He₂³⁺ at a bond length of 0.4 in a magnetic field of 30: a short moment bootstrap, with its complete proof

An electron moves around two fixed nuclei on the z axis: A, of charge 2, at z = −0.2, and B, of charge 2, at z = 0.2. Its distances are a from A, b from B and ρ from the axis. A magnetic field of strength 30 is parallel to z. In the symmetric gauge, and with spin left out, it adds 30²/8 times the squared distance from the axis. E is the lowest level with angular momentum 0 about the z axis. In atomic units, without the constant Coulomb energy between A and B,
  H = −∇²/2 + V, with V = −2/a − 2/b + 225ρ²/2.
A large variational calculation gives a computed E, which guides the searches but is not used in the proofs. The task is to bound E from both sides without a basis set, by a proof that can be checked by hand.

Use the prolate spheroidal coordinates λ = 5(a + b)/2 and μ = 5(a − b)/2, and let p = λ² − μ², so that λ ≥ 1, −1 ≤ μ ≤ 1 and V = 9(1 − μ²)(λ² − 1)/2 − 20λ/p. The lowest state is unique and has no nodes, so it is a function of λ and μ that is even in μ. With Δ = ∇²,
  |∇λ|² = 25(λ² − 1)/p, |∇μ|² = 25(1 − μ²)/p, ∇λ·∇μ = 0, Δλ = 50λ/p, Δμ = −50μ/p.

Let ψ be the lowest state, ⟨X⟩ the mean of X with weight |ψ|², and g = ∇ ln ψ. For any function f, ⟨f(H − E)⟩ = 0, which after integrating by parts reads
  ⟨f|g|²/2 + f(V − E) − Δf/4⟩ = 0.
For any vector field Y, integrating by parts gives
  ⟨Y·g + div Y/2⟩ = 0,
where div(h∇v) = ∇h·∇v + hΔv. Here Y and ∇f must stay bounded near the charges, have no jumps, and grow at most like a power, so that no boundary term is left. The bootstrap keeps a few of these identities, forgets that they come from a wave function, and allows any probability distribution of the configuration and of g that satisfies them. The bound is the lowest energy of any allowed distribution. An identity that this distribution already satisfies can't improve it alone. One that it violates may not either, if other distributions tie with it. To prove a bound, add the identities with multipliers, so that f and Y become sums. Completing the square in g gives
  ⟨f(V − E) − Δf/4 + div Y/2 − |Y|²/(2f)⟩ ≤ 0, provided that f ≥ 0.
So if the function in these brackets is nowhere negative with E₀ in place of E, then (E − E₀)⟨f⟩ ≥ 0, and E ≥ E₀. “Proved” means that this was verified rigorously for all configurations by Bernstein subdivision. Proved bounds are rounded outwards, the window comes from the printed bounds, and its percentage is rounded up. Limits are for ε → 0⁺, and a vanishing probability can still add to a mean that is large there. The distributions are rounded, so they meet even the kept identities only to within about 3% of their terms.

Each round scans a list of 15 simple identities for single additions, taking each f with its matching Y. It also looks for groups, by adding all the identities up to some degree and, if they gain, dropping the least useful in turn. It sets aside additions that gain too little, are numerically doubtful, or would bring more than 6 new identities or 9 in all. Of the rest it keeps the one with the largest estimate of ln(old gap/new gap)/(n + 1), even if another has a better bound. Here n is the number of identities added, and the gap is to the computed E. Any other additions shown are picked afterwards, and only if their bounds are worse and don't nearly tie. The tests on the distributions also come afterwards, and play no part in the choice.

Start with (1) and (2):
  (1) f = 1: ⟨|g|²⟩/2 + 9⟨(1 − μ²)(λ² − 1)⟩/2 − 20⟨λ/p⟩ − E = 0.
  (2) Y = ∇λ: ⟨∇λ·g⟩ + 25⟨λ/p⟩ = 0.
With f = 1 and Y = 0.8∇λ, E ≥ −8 is proved.
The allowed distribution with the lowest energy is about this one (computed), which no wave function has:
  probability 1 at λ = 3, μ = 1 (on the axis, 0.40 from B), with g = −0.8∇λ
  probability 0.85ε at λ = 1 + ε, μ = 1 (at B), with g = −0.8∇λ

Round 1. Some of the candidate identities, tested on this distribution with E = −8:
  (3) f = μ²: ⟨μ²|g|²⟩/2 − 25⟨(1 − μ²)/p⟩/2 + 25⟨μ²/p⟩ − 20⟨λμ²/p⟩ + 9⟨μ²(1 − μ²)(λ² − 1)⟩/2 − E⟨μ²⟩ = 0.
    Here the left side is 8.0 + 0 + 13.8 − 16.0 + 0 + 8.0 ≈ 13.8.
  (4) Y = μ²∇λ: ⟨μ²∇λ·g⟩ + 25⟨λμ²/p⟩ = 0.
    Here the left side is −20.0 + 20.0 ≈ 0.0.
  (5) f = μ⁴: ⟨μ⁴|g|²⟩/2 − 75⟨μ²(1 − μ²)/p⟩ + 50⟨μ⁴/p⟩ − 20⟨λμ⁴/p⟩ + 9⟨μ⁴(1 − μ²)(λ² − 1)⟩/2 − E⟨μ⁴⟩ = 0.
    Here the left side is 8.0 + 0 + 27.5 − 16.0 + 0 + 8.0 ≈ 27.5.
  (6) Y = μ⁴∇λ: ⟨μ⁴∇λ·g⟩ + 25⟨λμ⁴/p⟩ = 0.
    Here the left side is −20.0 + 20.0 ≈ 0.0.
  (7) Y = μ∇μ: ⟨μ∇μ·g⟩ + 25⟨1/p⟩/2 − 75⟨μ²/p⟩/2 = 0.
    Here the left side is 0 + 6.9 − 20.6 ≈ −13.7.
  (8) f = λ: ⟨λ|g|²⟩/2 − 25⟨λ/p⟩/2 − 20⟨λ²/p⟩ + 9⟨λ(1 − μ²)(λ² − 1)⟩/2 − E⟨λ⟩ = 0.
    Here the left side is 24.0 − 10.0 − 31.0 + 0 + 24.0 ≈ 7.0.
  (9) Y = λ∇λ: ⟨λ∇λ·g⟩ + 75⟨λ²/p⟩/2 − 25⟨1/p⟩/2 = 0.
    Here the left side is −60.0 + 58.1 − 6.9 ≈ −8.8.
  (10) Y = λμ∇μ: ⟨λμ∇μ·g⟩ + 25⟨λ/p⟩/2 − 75⟨λμ²/p⟩/2 = 0.
    Here the left side is 0 + 10.0 − 30.0 ≈ −20.0.
Adding identities to those kept so far would give (computed):
  (3) and (4): E ≥ −4.2
  (5) and (6): E ≥ −3.6
  (7): E ≥ −6.1
  (8) and (9): no gain (meaning under about 1% of what is left to gain)
  (10): E ≥ −5.4
Keep (5) and (6). Leaving one of them out would give, for example (computed):
  (5) alone: E ≥ −5.2
  (6) alone: no gain
With f = 1 + 0.5μ⁴ and Y = (1.4 − 0.8μ⁴)∇λ, E ≥ −3.7 is proved.

Round 2. Some of the candidate identities:
  (11) f = λ²: ⟨λ²|g|²⟩/2 − 25⟨(λ² − 1)/p⟩/2 − 25⟨λ²/p⟩ − 20⟨λ³/p⟩ + 9⟨λ²(1 − μ²)(λ² − 1)⟩/2 − E⟨λ²⟩ = 0.
  (12) Y = λ²∇λ: ⟨λ²∇λ·g⟩ + 50⟨λ³/p⟩ − 25⟨λ/p⟩ = 0.
Adding identities to those kept so far would give (computed):
  (10): E ≥ −1.5
  (11) and (12): no gain
  (4): no gain
  (8) and (9): no gain
  (7): E ≥ −2.8
Keep (10). With f = 1 + 0.04μ⁴ and Y = (1.16 − 0.8μ⁴)∇λ − 0.45λμ∇μ, E ≥ −1.6 is proved.
The allowed distribution with the lowest energy is about this one (computed), which no wave function has:
  probability 0.52 at λ = 1.5, μ = 0.2 (0.26 from B), with g = −1.16∇λ + 0.13∇μ
  probability 0.48 at λ = 3.26, μ = 1 (on the axis, 0.45 from B), with g = −0.35∇λ + 1.41∇μ

Round 3. Some of the candidate identities, tested on this distribution with E = −1.6:
  (9) as above.
    Here the left side is −26.5 + 39.7 − 3.6 ≈ 9.6.
  (11) as above.
    Here the left side is 19.0 − 9.7 − 26.5 − 50.4 + 6.3 + 10.0 ≈ −51.3.
  (13) Y = λμ²∇λ: ⟨λμ²∇λ·g⟩ + 75⟨λ²μ²/p⟩/2 − 25⟨μ²/p⟩/2 = 0.
    Here the left side is −14.2 + 20.7 − 0.7 ≈ 5.8.
  (7) as above.
    Here the left side is 0.15 + 3.56 − 2.22 ≈ 1.49.
  (3) as above.
    Here the left side is 0.93 − 2.82 + 1.48 − 3.53 + 0.11 + 0.80 ≈ −3.03.
  (4) as above.
    Here the left side is −4.54 + 4.42 ≈ −0.12.
  (12) as above.
    Here the left side is −64 + 126 − 13 ≈ 49.
  (8) as above.
    Here the left side is 9.9 − 6.4 − 21.2 + 4.2 + 3.8 ≈ −9.7.
Adding identities to those kept so far would give (computed):
  (9), (11) and (13): E ≥ −0.2
  (7): E ≥ −1.4
  (3) and (4): E ≥ −1.4
  (11) and (12): no gain
  (8) and (9): no gain
Keep (9), (11) and (13). Leaving one of them out would give, for example (computed):
  (11) and (13) alone: no gain
  (9) and (11) alone: no gain
With none left out, the optimum is near f = 1 and Y = (0.654 + 0.47λ − 0.47λμ² − 0.521μ⁴)∇λ − 0.667λμ∇μ.
One more round was tried, but did not end in a better proved bound. The best bound proved along the way, by Bernstein subdivision, is E ≥ −0.4, with f = 1 + 0.007μ⁴ and Y = (0.66 + 0.47λ − 0.47λμ² − 0.5μ⁴)∇λ − 0.67λμ∇μ.

For a short proof, settle for E₀ = −0.5. Try larger and larger scales for the multipliers, rounding them to whole numbers one at a time and optimizing the rest again. The shortest proof found has f = 25 and Y = (16 + 12λ − 12λμ² − 12μ⁴)∇λ − 16λμ∇μ. Then
  Δf = 0
  div Y = −100(3 − 4λ − 9λ² − 3μ² − 12λμ² + 9λ²μ² + 6λμ⁴)/p
  |Y|² = 25(16 + 12λ − 12λμ² − 12μ⁴)²(λ² − 1)/p + 6400λ²μ²(1 − μ²)/p
  U = f(V − E₀) − Δf/4 + div Y/2 = −12.5(12(1 + 2λ − 3λ² − μ² − 4λμ² + 3λ²μ² + 2λμ⁴) + p(8 − 9λ² − 9μ² + 9λ²μ²))/p
No term of f is negative, so it remains to show that 2fU ≥ |Y|². Multiply by D = λ² − μ², which is positive:
  2DU = −300 − 600λ + 700λ² + 500μ² + 1200λμ² + 225λ⁴ − 900λ²μ² − 225μ⁴ − 600λμ⁴ − 225λ⁴μ² + 225λ²μ⁴
  D|Y|² = −6400 − 9600λ + 2800λ² + 9600λ³ + 9600λμ² + 3600λ⁴ + 13600λ²μ² + 9600μ⁴ − 9600λ³μ² + 7200λμ⁴ − 7200λ⁴μ² − 19600λ²μ⁴ − 7200λ³μ⁴ − 7200λμ⁶ + 3600λ⁴μ⁴ − 3600μ⁸ + 7200λ³μ⁶ + 3600λ²μ⁸
  N = D(2fU − |Y|²) = −1100 − 5400λ + 14700λ² + 12500μ² − 9600λ³ + 20400λμ² + 2025λ⁴ − 36100λ²μ² − 15225μ⁴ + 9600λ³μ² − 22200λμ⁴ + 1575λ⁴μ² + 25225λ²μ⁴ + 7200λ³μ⁴ + 7200λμ⁶ − 3600λ⁴μ⁴ + 3600μ⁸ − 7200λ³μ⁶ − 3600λ²μ⁸
N/(Df²) is lowest near λ = 1.5, μ = 1, so try simple squares, including some that are small there, along with factors that can't be negative in any configuration, and choose among them by linear programming:
  N = 15λμ²(1 − μ²)(2 − λ)²(200 + 13λ) + 25(1 − μ²)(13 + 80λ)(2 − λ)²(λ − 1) + 1285μ²(1 − μ²)(3 − λ²)² + 225μ⁴(λ² − 1) + 5λ²μ⁸(1 − μ²)(7 + 171λ) + 5(1 − μ²)²(40 + 65λ² + 7μ² + 15λ³ + 171λμ² + 5λ⁴ + 7λ²μ⁴ + 171λ³μ⁴ + 7λ²μ⁶ + 171λ³μ⁶) + 2145λμ²(1 − μ²)(λ − 1)(λ² − 1) + 5μ⁴(1 − μ²)(713 + 1269λ + 720μ²)(λ² − 1)
In the final forms, every term is a product of squares and of factors that are nonnegative in the allowed ranges, so N ≥ 0 everywhere, and E ≥ −0.5.

For an upper bound, try ψ = P exp(−S), with S = αλ and P a polynomial. With the parameters optimized (computed), a constant polynomial gives 3.80.
For one more term in it, eight candidates are tried. The best, and a few of those that do clearly worse, would give:
  λ: 3.33
  (1 − μ²)(λ² − 1): 3.08
  λ²μ²: 3.10
  λ²: 3.30
  μ²: 3.62
Keep (1 − μ²)(λ² − 1).
The other seven are tried for the next term, and are listed in the same way:
  λ³: 2.93
  λ²: 2.78
  λ: 2.54
Keep λ.

Take S = 3λ/2 and P = 1 + (1 − μ²)(λ² − 1) − 4λ. By the variational principle E ≤ ⟨WP² + |∇P|²/2⟩/⟨P²⟩, where ⟨X⟩ is now the mean of X with weight exp(−2S). Here
  W = V + ΔS/2 − |∇S|²/2 = 225/(8p) − 9/2 + 35λ/(2p) − 225λ²/(8p) + 9λ²/2 + 9μ²/2 − 9λ²μ²/2
  P² = 16λ² − 8λ³ − 8λμ² + λ⁴ + 2λ²μ² + μ⁴ + 8λ³μ² − 2λ⁴μ² − 2λ²μ⁴ + λ⁴μ⁴
  |∇P|²/2 = −50(4 − 4λ − 3λ² − μ² + 4λ³ + 4λμ² − λ⁴ + μ⁴ − 4λ³μ² + λ⁴μ² − λ²μ⁴)/p
The volume element is proportional to λ² − μ², with μ from 0 to 1 and λ from 1 to ∞. Every integrand is then a polynomial times exp(−kλ), and the integrals Aₙ of λⁿ exp(−kλ) obey Aₙ = A₀ + nAₙ₋₁/k.
With the exact means, ⟨P²⟩ ≈ 17.86 and ⟨WP² + |∇P|²/2⟩ ≈ 45.48, which proves E ≤ 2.55.

Together, −0.5 ≤ E ≤ 2.55, a window of 3.05. The continuum starts at 15, so the state is bound, and the window is at most 25% of its binding energy.